Contact forces on a line: energy bounds for AAAABC with masses 1 : 2 : 2

Particles on a continuous line, at zero total momentum, have H = Σpᵢ²/2mᵢ − Σgᵢⱼ δ(xᵢ − xⱼ), with ħ = 1, masses m_A = 1, m_B = 2 and m_C = 2, and couplings g_AA = 3, g_AB = 1, g_AC = 2 and g_BC = 4. Like particles are bosons. Bound the bottom E of the spectrum of AAAABC, and test its stability.

Bounds given as decimals are rounded outwards (lower ones down, upper ones up), and decimal values of ε down. Percentages come from the printed numbers.

Pairs. If the kinetic energy is shared out as Σaᵢⱼpᵢⱼ², with pᵢⱼ conjugate to xᵢ − xⱼ, each attractive pair contributes at least −g²/4a. With μ the reduced mass, the naive a = 1/(10μ) drops the pairs' overall motion, and Hall and Post's a = (mᵢ + mⱼ)/(2μΣm) does not. Their optimized version also mixes spectators' momenta into each pᵢⱼ (particles are numbered alphabetically). Percentages are gaps to the best upper bound, relative to its size.
The attractive pairs AA, AB, AC and BC get a = (1/5, 3/20, 3/20, 1/10) and E ≥ 6 × (−45/4) + 4 × (−5/3) + 4 × (−20/3) − 40 = −845/6 (147%), or a = (1/4, 9/32, 9/32, 1/4) and E ≥ 6 × (−9) + 4 × (−8/9) + 4 × (−32/9) − 16 = −790/9 (54%). With p₁₂ = (p₁ − p₂)/2, p₁₅ = (p₁ − p₅)/2 − (1/26)(p₂ + p₃ + p₄) − (2/13)p₆, p₁₆ = (p₁ − p₆)/2 − (1/10)(p₂ + p₃ + p₄) − (8/35)p₅ and p₅₆ = (p₅ − p₆)/2 − (2/23)(p₁ + p₂ + p₃ + p₄), the shares can be a = (0.38088, 0.12279, 0.23198, 0.37278), rounded down, and E ≥ −71.57 (26%).

Orderings. Cut space into the orderings of the particles, and split each contact's g into shares y and y′ for the two orderings that meet there. In one ordering, give the particles numbers u that step up by y from left to right. Completing the squares |∂ᵢΨ + 2mᵢuᵢΨ|², with Σmu shifted to 0, absorbs those shares and leaves the energy ε = −2[Σmu² − (Σmu)²/Σm], so E ≥ min ε. One choice is y = g/2. Another is Barta's, 2mᵢuᵢ = −∂ᵢ ln ψ for ψ = exp(−Σκᵢⱼ|xᵢ − xⱼ|) with κ = μg, and then ε is ψ's local energy. Mirror images are counted together.
Here κ = 3/2 (AA), 2/3 (AB), 4/3 (AC) and 4 (BC).
ordering | ε for y = g/2 | 2mu from ψ | its ε
AAAABC | −347/4 | −13/2, −7/2, −1/2, 5/2, −4/3, 28/3 | −949/18
AAAACB | −411/4 | −13/2, −7/2, −1/2, 5/2, 4/3, 20/3 | −757/18
AAABAC | −655/16 | −13/2, −7/2, −1/2, −8/3, 23/6, 28/3 | −1049/18
AAABCA | −267/4 | −13/2, −7/2, −1/2, −8/3, 20/3, 13/2 | −1105/18
AAACAB | −871/16 | −13/2, −7/2, −1/2, −4/3, 31/6, 20/3 | −941/18
AAACBA | −299/4 | −13/2, −7/2, −1/2, −4/3, 16/3, 13/2 | −1009/18
AABAAC | −44 | −13/2, −7/2, −4, 5/6, 23/6, 28/3 | −1093/18
AABACA | −439/16 | −13/2, −7/2, −4, 5/6, 20/3, 13/2 | −383/6
AABCAA | −251/4 | −13/2, −7/2, −4, 4, 7/2, 13/2 | −125/2
AACAAB | −56 | −13/2, −7/2, −4, 13/6, 31/6, 20/3 | −1045/18
AACABA | −511/16 | −13/2, −7/2, −4, 13/6, 16/3, 13/2 | −371/6
ABAAAC | −991/16 | −13/2, −16/3, −13/6, 5/6, 23/6, 28/3 | −1081/18
ABAACA | −41 | −13/2, −16/3, −13/6, 5/6, 20/3, 13/2 | −379/6
ACAAAB | −1111/16 | −13/2, −20/3, −5/6, 13/6, 31/6, 20/3 | −1069/18
BAAAAC | −379/4 | −20/3, −31/6, −13/6, 5/6, 23/6, 28/3 | −1013/18
Halving is limited by AAAACB, where u = (0, 3/2, 3, 9/2, 11/2, 15/2) and E ≥ −2[409/2 − 35²/8] = −411/4 (80%). Barta's choice is limited by AABACA, and gives E ≥ −383/6 (12%).

Best shares. Maximizing min ε, with y + y′ ≥ g at each contact, is a convex problem, whose solution is rounded here. The last column compares its multipliers with the orderings' probabilities in the best one-term trial state, each rounded so that they add up to 1.
ordering | y | ε | probability
AAAABC | 1.5, 1.5, 1.5, −1.001, 2.358 | −57.21 | 0.073 / 0.081
AAAACB | 1.5, 1.5, 1.5, −0.364, 1.642 | −57.21 | 0.080 / 0.101
AAABAC | 1.5, 1.5, −0.066, 2.001, 0.757 | −57.19 | 0.056 / 0.058
AAABCA | 1.5, 1.5, −0.223, 2.175, 1.243 | −57.20 | 0.090 / 0.085
AAACAB | 1.5, 1.5, 0.366, 2.364, −0.345 | −57.22 | 0.071 / 0.078
AAACBA | 1.5, 1.5, 0.12, 1.825, 1.345 | −57.21 | 0.093 / 0.092
AABAAC | 1.5, 0.854, 1.066, 1.5, 0.629 | −57.21 | 0.046 / 0.045
AABACA | 1.5, 0.709, 1.223, 1.331, 1.371 | −57.20 | 0.072 / 0.067
AABCAA | 1.5, 0.558, 2, 0.669, 1.5 | −57.21 | 0.095 / 0.087
AACAAB | 1.5, 1.027, 1.634, 1.5, −0.494 | −57.21 | 0.061 / 0.062
AACABA | 1.5, 0.834, 1.88, 0.442, 1.494 | −57.19 | 0.077 / 0.072
ABAAAC | 1.756, 0.146, 1.5, 1.5, 0.502 | −57.21 | 0.040 / 0.038
ABAACA | 1.623, 0.291, 1.5, 1.166, 1.498 | −57.22 | 0.061 / 0.055
ACAAAB | 1.652, 0.973, 1.5, 1.5, −0.623 | −57.19 | 0.050 / 0.047
BAAAAC | −0.756, 1.5, 1.5, 1.5, 0.348 | −57.21 | 0.035 / 0.032
So E ≥ −57.22, and with six decimals in y, E ≥ −57.21 (0.39%, 0.1 s).

Upper bounds. The state exp(−Σ c × gap between neighbours) is continuous if each rate c depends only on the two groups that the gap separates, and an ordering then has weight Π1/c, as does its mirror image.
Barta's ψ has c = 13/2 (A|AAABC), 20/3 (B|AAAAC), 28/3 (C|AAAAB), 10 (AA|AABC), 71/6 (AB|AAAC), 79/6 (AC|AAAB), 8 (BC|AAAA), 21/2 (AAA|ABC) and 14 (AAB|AAC), and the weighted mean of its ε gives E ≤ −56.52. Rates (6.4, 7.5, 9.4, 10, 12, 13, 9.3, 11, 14) give −56.88, and a sum of six such terms gives −56.99 (13 s).

Result. The same method bounds the fragments, whose energies are the break-up thresholds. For the whole cluster, −57.21 ≤ E ≤ −56.99. The thresholds obey E(AAAAC) ≥ −37.71, E(AAABC) ≥ −33.36, E(AAAA) + E(BC) ≥ −30.50 and E(AAAAB) ≥ −27.68, and the rest are no lower than the last, so AAAABC is stable by at least 19.